Do the charges −1, −1.2 and 1.05 bind at masses 1, 1/2 and 4?

In the 3D continuum (ħ = 1), three particles with masses 1, 1/2 and 4 and charges −1, −1.2 and 1.05 have
H = p₁²/2 + p₂² + p₃²/8 + 1.2/r₁₂ − 1.05/r₁₃ − 1.26/r₂₃.
E is the bottom of the spectrum at zero total momentum.

Final and intermediate bounds are rounded outwards (lower ones down, upper ones up), with their coefficients rounded in the safe direction and the masses around a fixed centre up. Percentages come from the printed numbers.

1. The threshold. The atom 13 has reduced mass 0.8 and energy −0.441 and the atom 23 has reduced mass 4/9 and energy −0.3528, so binding means E < −0.441. Far away, particle 2 feels −0.06/r, which guarantees some binding but not how much.

2. One exponential. Any state's mean energy bounds E from above. Put r₁₂ = x + y, r₁₃ = x + z, r₂₃ = y + z, with volume r₁₂r₁₃r₂₃ dx dy dz. For the weight exp(−αx − βy − γz), let Π = αβγ. In units of 1/Π³, the overlap (the integral of 1) is 2(α + β + γ)(αβ + αγ + βγ) − 4Π, and the integral of 1/r₁₂ is 2α²β² + (α + β + γ)Π. By parts, ψ = e^(−F) has ⟨p²⟩ = ⟨∇²F⟩/2. Between two exponentials with exponents a, b and a′, b′ at a particle, its p² gives (a + b)(a′ + b′) − (ab′ + a′b)(1 − cos θ), with θ the angle there, and the integral of 1 − cos θ₁ is 4α²(β + γ). Take ψ = exp(−6r₁₃ − r₂₃/2).
ψ² has (α, β, γ) = (12, 1, 13), Π = 156 and overlap 2·26·181 − 4·156 = 8788. 1/r₁₂ gives 2·12² + 4056 = 4344, 1/r₁₃ gives 2·156² + 4056 = 52728 and 1/r₂₃ gives 2·13² + 4056 = 4394.
Then p₁² gives 6·52728 = 316368, p₂² gives (1/2)·4394 = 2197 and p₃² gives 6·52728 + (1/2)·4394 = 318565. The kinetic energy is (1/2)·316368 + 2197 + (1/8)·318565 = 1601613/8 and the net attraction is −1.2·4344 + 1.05·52728 + 1.26·4394 = 55688.04.
Multiplying the exponents by λ gives ⟨H⟩ ≤ 22.7813λ² − 6.33682λ. At λ ≈ 0.1391, E ≤ −6.33682²/(4·22.7813) ≤ −0.44066. That is 0.077% above −0.441.

3. Two exponentials. Take ψ = φ + χ/2, with φ = exp(−11r₁₃ − r₂₃) and χ = exp(r₁₂ − 5r₁₃ − 7r₂₃).
φ² has (α, β, γ) = (22, 2, 24), Π = 1056 and overlap 2·48·620 − 4·1056 = 55296. 1/r₁₂ gives 2·44² + 50688 = 54560, 1/r₁₃ gives 2·528² + 50688 = 608256 and 1/r₂₃ gives 2·48² + 50688 = 55296.
Then p₁² gives 11·608256 = 6690816, p₂² gives 55296 and p₃² gives 11·608256 + 55296 = 6746112. The kinetic energy is (1/2)·6690816 + 55296 + (1/8)·6746112 = 4243968 and the net attraction is −1.2·54560 + 1.05·608256 + 1.26·55296 = 642869.76.
φχ has (α, β, γ) = (15, 7, 24), Π = 2520 and overlap 2·46·633 − 4·2520 = 48156. 1/r₁₂ gives 2·105² + 115920 = 137970, 1/r₁₃ gives 2·360² + 115920 = 375120 and 1/r₂₃ gives 2·168² + 115920 = 172368. The three 1 − cos θ give 27900, 7644 and 50688.
Then p₁² gives 44·48156 + 11·27900 = 2425764, p₂² gives 6·48156 + 7644 = 296580 and p₃² gives 144·48156 − 82·50688 = 2778048. The kinetic energy is (1/2)·2425764 + 296580 + (1/8)·2778048 = 1856718 and the net attraction is −1.2·137970 + 1.05·375120 + 1.26·172368 = 445495.68.
χ² has (α, β, γ) = (8, 12, 24), Π = 2304 and overlap 2·44·576 − 4·2304 = 41472. 1/r₁₂ gives 2·96² + 101376 = 119808, 1/r₁₃ gives 2·192² + 101376 = 175104 and 1/r₂₃ gives 2·288² + 101376 = 267264.
Then p₁² gives −119808 + 5·175104 = 755712, p₂² gives −119808 + 7·267264 = 1751040 and p₃² gives 5·175104 + 7·267264 = 2746368. The kinetic energy is (1/2)·755712 + 1751040 + (1/8)·2746368 = 2472192 and the net attraction is −1.2·119808 + 1.05·175104 + 1.26·267264 = 376842.24.
Relative to φ², the other two have the weights (44/105)³ ≈ 0.07358514 and (1/4)·(11/24)³ ≈ 0.02407046. The sums are about 59837.8 for the norm, 4440100 for the kinetic energy and 684722 for the attraction.
Multiplying the exponents by λ gives ⟨H⟩ ≤ 74.2023λ² − 11.4429λ. At λ ≈ 0.07711, E ≤ −11.4429²/(4·74.2023) ≤ −0.44115.

4. Bazley's lower bound. Since p₃² = (p₁ + p₂)² = 0.58p₁² − 29p₂²/21 + (50/21)(0.42p₁ + p₂)², the kinetic energy is at least that of masses 0.874 and 0.605 around a fixed centre. Without 1.2/r₁₂ the ground state is exp(−0.9177r₁₃ − 0.7623r₂₃), at −0.4817925 − 0.480249 = −0.9620415, and the next level is 0.36018675 higher. The bare ground state has ⟨r₁₂⟩ = 3/1.8354 + 3/1.5246 − (3·0.9177² + 7·0.9177·0.7623 + 3·0.7623²)/(2·1.68³) ≤ 2.636, so by Cauchy–Schwarz 1.2/r₁₂ is at least 1.2/2.636 times its projector. That lifts this one state and leaves the next level where it is.
E ≥ −0.9620415 + min(1.2/2.636, 0.36018675) ≥ −0.60186.

Result: −0.60186 ≤ E ≤ −0.44115. The system is bound by at least 0.44115 − 0.441 = 0.00015, or about 0.034% of the atom's binding energy, which step 2's state missed. A large basis gives −0.44283 (uncertified), so the proof finds about 8.2% of the binding.
Step 3's state has ⟨1/r₁₂⟩ ≤ 0.0872, ⟨1/r₁₃⟩ ≈ 0.825 and ⟨1/r₂₃⟩ ≈ 0.0959. So it stays below −0.441 while the coefficient of 1/r₁₂ is under 1.2 + 0.00015/0.0872 ≥ 1.2017.